Weighted clusters for the transverse-field Ising model on a modulated simple cubic lattice, J = (1, −0.8, 1, 0.5), h = 2

Spins 1/2 with Pauli matrices X, Y, Z sit on an infinite simple cubic lattice with a periodic pattern of couplings. Its 3D cell has six sites (A1 to A6), and A3(0,−1,0) is A3 shifted by (0,−1,0) cells. Each cell's 18 bonds form four symmetry classes:
class 1, J₁ = 1: A1–A2, A3–A4, A5–A6 (making dimers)
class 2, J₂ = −0.8: A1–A3(0,−1,0), A2–A5(1,−1,0), A4–A6(1,0,−1) (making dimers)
class 3, J₃ = 1: A1–A2(1,0,0), A1–A2(1,−1,0), A3–A4(0,−1,0), A3–A4(1,−1,0), A5–A6(−1,0,0), A5–A6(0,−1,0) (making chains)
class 4, J₄ = 0.5: A1–A3, A1–A3(1,−1,0), A2–A5, A2–A5(1,0,0), A4–A6(0,0,−1), A4–A6(0,1,−1) (making chains)
H = Σ J ZᵢZⱼ − h Σ Xᵢ counts each bond once, with h = 2. Bound the ground-state energy per site, e.

Bounds are rounded outwards (lower ones down, upper ones up). Unless stated otherwise, gaps and percentages come from the printed numbers.

Let z₁, z₂, z₃, z₄ be the means of ⟨ZZ⟩ over each class and x that of ⟨X⟩ over the sites. Then e = 0.5 z₁ − 0.4 z₂ + z₃ + 0.5 z₄ − 2x. A site's X term anticommutes with its half of its bonds, of norm 2.4. Their squares add, so e ≥ −√(2² + 2.4²) ≥ −3.1241.

Any state bounds e from above. These repeat a unit along the given cell vectors, perhaps with commuting or disjoint gates on top, so that interval arithmetic can evaluate them on the infinite lattice.
optimized unit | repeated by | e ≤
twelve unentangled spins | (1,0,0) (1,−2,0) (0,0,1) | −2.225 + 10⁻⁶
twelve spins with 36 commuting gates exp(−iθSᶻSᶻ), one a bond, in local axes | (1,0,0) (1,−2,0) (0,0,1) | −2.2622
one 16-site and one 8-site cluster | (2,−1,0) (1,−1,−1) (0,2,0) | −2.2449
one 16-site and one 8-site cluster joined by three 4-site and four 3-site gates | (2,−1,0) (1,−1,−1) (0,2,0) | −2.2598

For Anderson's cluster bound, spread one cell's total couplings, 3 for z₁, −2.4 for z₂, 6 for z₃, 3 for z₄ and −12 for x, over the matching terms in a cluster, to make an operator W. Averaged over its symmetry copies, ⟨W⟩ = 6e in the ground state, so e ≥ λ/6 for its lowest eigenvalue λ. The weights can be tuned, and other terms added with weights that cancel over equivalent places, since neither changes that average. These are four of 34 clusters tried with tuned weights, each the best trade-off of bound and simplicity in its size range, except III, picked as a weaker contrast:
I, a square with two of its 16 neighbours: A1, A2, A1(−1,0,0), A3(0,−1,0), A1(−1,1,0), A3(−1,0,0)
II, a hexagon with two of its 20 neighbours: A1, A2, A5(1,0,0), A2(0,1,0), A1(0,1,0), A3, A2(1,0,0), A1(−1,1,0)
III, a class-2 bond with six of its ten neighbours: A1, A3(0,−1,0), A1(0,−1,0), A3(1,−1,0), A2(1,−1,0), A4(1,−2,0), A2, A4(0,−1,0)
IV, a hexagon with five of its 20 neighbours: A1, A3, A1(−1,1,0), A2(0,1,0), A5(1,0,0), A2(1,0,0), A1(0,1,0), A2, A1(−1,2,0), A3(−1,1,0), A1(1,0,0)

The table has certified lower bounds on e, with the number of free weights in brackets. The gap is from a row's best bound to the best trial state's energy, relative to that energy's magnitude, 2.2622.
cluster | sites | bonds by class | equal weights | tuned weights | added pair terms | added three-site terms | gap | seconds
I | 6 | 1+2+2+2 | −2.6321 | −2.4882 (8) | −2.4834 (20) | −2.4832 (34) | 9.8% | 0.3
II | 8 | 2+2+4+4 | −2.5005 | −2.4434 (6) | −2.4307 (12) | none free | 7.4% | 0.3
III | 8 | 2+1+4+2 | −2.5738 | −2.4895 (4) | −2.4709 (9) | none free | 9.2% | 0.3
IV | 11 | 3+3+5+5 | −2.5308 | −2.4052 (22) | −2.3688 (94) | not run | 4.7% | 27
On IV, tuned weights close 47% of the gap from −2.5308 and added pair terms 14%.

Number the sites of II from 1 to 8. Each row's terms share its weight evenly.
for | terms | equal weight | mean in a ground state of that W | tuned weight
z₁ | 1–2 | 1.5 | −0.619 | 0.5
z₁ | 4–5 | 1.5 | −0.498 | 2.5
z₂ | 3–4, 5–6 | −2.4 | 0.127 | −2.4
z₃ | 1–7, 2–8 | 3 | −0.572 | 2
z₃ | 4–8, 5–7 | 3 | −0.484 | 4
z₄ | 1–6, 2–3 | 1.5 | −0.233 | 1
z₄ | 3–7, 6–8 | 1.5 | −0.224 | 2
x | 1, 2 | −3 | 0.673 | −2.2
x | 3, 6 | −3 | 0.923 | −0.4
x | 4, 5 | −3 | 0.752 | −5.3
x | 7, 8 | −3 | 0.709 | −4.1
Equal weights let x be 0.673 on site 1 but 0.923 on the equivalent site 3. Tuning gives these two terms the weights −1.1 and −0.20, and both means become 0.816 in a mixture of the tuned W's lowest states. With these rounded weights, interval Cholesky factorization proves W ≥ −14.6613, so e ≥ −2.4436. The table's −2.4434 comes from a separate certificate, with the weights tuned to seven decimals.

That optimum still tells apart operators that the lattice makes equivalent. Added terms equalize the sets (a) and (b) in turn, each the best of up to four tried, using two of the six further free weights.
set | added terms | mean just before its turn | weight
(a) | Y₁Y₂ | 0.178 | −0.8
(a) | Y₄Y₅ | 0.320 | 0.8
(b) | Y₁Y₆, Y₂Y₃ | 0.212 | −0.4
(b) | Y₃Y₇, Y₆Y₈ | 0.300 | 0.4
The eleven earlier weights are now −0.1, 3.1, −2.4, 2.1, 3.9, 0.7, 2.3, −1.8, −0.2, −6, −4. With this rounding, W ≥ −14.5889, so e ≥ −2.4315, a gain of 0.0121. With unrounded weights, the two steps bring 80% and 20% of the gain. The table's −2.4307 comes from a separate certificate, with all twelve free weights tuned to seven decimals.

The best lower bound is the table's entry for IV with added pair terms, whose certificate isn't printed. So −2.3688 ≤ e ≤ −2.2622, which is 0.0372 to 0.1438 below the unentangled state's −2.225.
uncertified mean | optimum of cluster IV | best trial state | difference × coefficient in e
z₁ | −0.3831 | −0.5164 | −0.0667
z₂ | 0.1837 | −0.4299 | 0.2454
z₃ | −0.3439 | −0.5164 | −0.1725
z₄ | −0.2775 | −0.4841 | −0.1033
x | 0.8105 | 0.7088 | 0.2034
The last column adds up to 0.1063, which differs from cluster IV's gap of 0.1066 owing to rounding.

Retuning cluster IV, without added terms, at other values of h gives these bounds, beside some of its uncertified means:
h | e ≥ | x
0.5 | −1.6394 | 0.16
1 | −1.7615 | 0.34
1.5 | −2.0256 | 0.69
2.5 | −2.8262 | 0.87
3 | −3.2712 | 0.91
4 | −4.2011 | 0.95
Used as a trial state at another h, the original ground state has energy e + (−x)(h − 2), which can't be below that row's bound. Since e ≤ −2.2622, h = 4 gives x ≤ (−4.2011 + 2.2622)/(−2) ≤ 0.970 and h = 1 gives x ≥ (−1.7615 + 2.2622)/1 ≥ 0.500.